Ground-state bootstrap of a Fermi–Pasta–Ulam–Tsingou chain with fixed ends

On the whole of ℝ², with ħ = 1, H = ½(p_x² + p_y²) + V and
  V = 0.25[x³ + (y − x)³ − y³] + 0.1[x⁴ + (y − x)⁴ + y⁴] + y².
Bound the ground energy E₀ on both sides.

Bounds, including derived ones, are rounded outwards (lower ones down, upper ones up). Widths, growth factors and percentages come from the printed numbers, and keep two significant digits.

Expanded, V = 0.2x⁴ − 0.4x³y + 0.6x²y² − 0.4xy³ + 0.2y⁴ + 0.75x²y − 0.75xy² + y². The partial derivatives of V are
  V_x = 0.8x³ − 1.2x²y + 1.2xy² − 0.4y³ + 1.5xy − 0.75y²
  V_y = −0.4x³ + 1.2x²y − 1.2xy² + 0.8y³ + 0.75x² − 1.5xy + 2y
Stationarity, ⟨[H, O]⟩ = 0, gives
  O = xp_x: ⟨p_x²⟩ = 0.8⟨x⁴⟩ − 1.2⟨x³y⟩ + 1.2⟨x²y²⟩ − 0.4⟨xy³⟩ + 1.5⟨x²y⟩ − 0.75⟨xy²⟩
  O = yp_y: ⟨p_y²⟩ = −0.4⟨x³y⟩ + 1.2⟨x²y²⟩ − 1.2⟨xy³⟩ + 0.8⟨y⁴⟩ + 0.75⟨x²y⟩ − 1.5⟨xy²⟩ + 2⟨y²⟩
  O = p_x: 0.8⟨x³⟩ − 1.2⟨x²y⟩ + 1.2⟨xy²⟩ − 0.4⟨y³⟩ + 1.5⟨xy⟩ − 0.75⟨y²⟩ = 0
  O = p_y: −0.4⟨x³⟩ + 1.2⟨x²y⟩ − 1.2⟨xy²⟩ + 0.8⟨y³⟩ + 0.75⟨x²⟩ − 1.5⟨xy⟩ + 2⟨y⟩ = 0
So E₀ = ⟨ε⟩, with ε = 0.6x⁴ − 1.2x³y + 1.8x²y² − 1.2xy³ + 0.6y⁴ + 1.875x²y − 1.875xy² + 2y².

Every state has ⟨O†O⟩ ≥ 0, and the ground state also has ⟨O†[H, O]⟩ ≥ 0, as O cannot lower its energy. For O = ∂_x + W, with a polynomial W, these are ⟨P⟩ ≥ 0 and ⟨N⟩ ≥ 0, where
  P = xV_x + W² − W_x, N = ½V_xx − 2WV_x + 0.5|∇W|², and likewise in the other variables.

From below:
  O = ∂_x − 0.1 + 0.78x − 0.11y + 0.12x² + 0.24xy − 0.11y²: P₁ = 0.8144x⁴ − 1.1424x³y + 1.2312x²y² − 0.4528xy³ + 0.0121y⁴ + 0.1872x³ + 1.848x²y − 0.9744xy² + 0.0242y³ + 0.5844x² − 0.2196xy + 0.0341y² − 0.396x − 0.218y − 0.77
  O = ∂_y + 0.08 − 0.12x + 1.6y + 0.22x² − 0.28xy − 0.07y²: P₂ = 0.0484x⁴ − 0.5232x³y + 1.2476x²y² − 1.1608xy³ + 0.8049y⁴ − 0.0528x³ + 1.5212x²y − 2.3792xy² − 0.224y³ + 0.0496x² − 0.4288xy + 4.5488y² + 0.2608x + 0.396y − 1.5936
  ε − 0.5P₁ − 0.5P₂ = 0.1686x⁴ − 0.3672x³y + 0.5606x²y² − 0.3932xy³ + 0.1915y⁴ − 0.0672x³ + 0.1904x²y − 0.1982xy² + 0.0999y³ − 0.317x² + 0.3242xy − 0.29145y² + 0.0676x − 0.089y + 1.1818
This equals 1.01 + vᵀGv, where the positive pivots of G's Gaussian elimination show that it is a sum of squares:
  v = (y², xy, x², y, x, 1), G = [0.1915, −0.1966, 0.162, 0.04995, −0.0392, −0.162; −0.1966, 0.2366, −0.1836, −0.0599, 0.0463, 0.176; 0.162, −0.1836, 0.1686, 0.0489, −0.0336, −0.165; 0.04995, −0.0599, 0.0489, 0.03255, −0.0139, −0.0445; −0.0392, 0.0463, −0.0336, −0.0139, 0.013, 0.0338; −0.162, 0.176, −0.165, −0.0445, 0.0338, 0.1718], pivots ≈ 0.19, 0.035, 0.023, 0.017, 0.0033, 0.0073
Hence E₀ ≥ 1.01.

Give weight 1 to x and y and weight 2 to each momentum. Both conditions, for all O up to a total weight, and stationarity, for products of two such O, form a semidefinite program in the moments. Its least and greatest ⟨H⟩ bound E₀, and its duals are checked exactly. The width between the bounds is relative to the zero-point energy, E₀ − min V ≈ 1.18.

constraints | free moments | lower | upper | width | seconds
⟨V⟩ with position moments only | 14 | −0.0001 | none | — | 0.01
weight 2, without ⟨O†[H, O]⟩ ≥ 0 | 11 | 1.036 | none | — | 0.02
weight 2 (8 operators) | 15 | 1.036 | 1.527 | 0.42 | 0.03
weight 3 (16 operators) | 33 | 1.1816 | 1.201 | 0.016 | 0.09
weight 4 (30 operators) | 50 | 1.1831180 | 1.183197 | 6.7×10⁻⁵ | 0.5
weight 5 (50 operators) | 83 | 1.18312238 | 1.18312247 | 7.6×10⁻⁸ | 2

Trial states give E₀ ≤ 1.216 (Hartree product) and E₀ ≤ 1.18312239 (44 oscillator states a variable). The bootstrap's upper bound passes the first at weight 3.

With constraints left out at weight 4, each bound's distance from the opposite end of the best interval, [1.18312238, 1.18312239], grows by the factor in brackets:

restriction | lower | upper
momenta appear in no product | 1.1766 (×1500) | 1.422 (×3200)
no O above weight 2 mixes variables | 1.1772 (×1300) | 1.202 (×250)
⟨O†[H, O]⟩ ≥ 0 only to weight 3, stationarity kept | 1.1819 (×280) | 1.200 (×230)
no O of weight 4 acts on x | 1.18252 (×140) | 1.194 (×150)
no O of weight 4 acts on y | 1.18279 (×76) | 1.1914 (×110)

The same constraints bound other means. The further columns are uncertified.

mean of | certified at weight 4 | a loose optimum at weight 2, without ⟨O†[H, O]⟩ ≥ 0 | Hartree product state
x | [0.06165, 0.06186] | 0.035 | 0.13
y | [−0.07199, −0.07190] | −0.12 | −0.081
x² | [0.50770, 0.50793] | 0.69 | 0.47
y² | [0.30811, 0.30817] | 0.33 | 0.29
xy | [0.05466, 0.05476] | 0.030 | −0.010
x⁴ | [0.71288, 0.71317] | 0.60 | 0.59
p_x² | [0.53189, 0.53199] | 0.38 | 0.57

The covariance of x and y is in [0.05909, 0.05922], so they are correlated. The variance of y is at least 0.302, so the dipole sum rule makes its polarizability at least 4 × 0.302² ≥ 0.364. A Gaussian with variances 0.43 and 0.28, centred at (0.12, −0.08), gives E₀ ≤ 1.2234, above the best upper bound by 3.4% of the zero-point energy.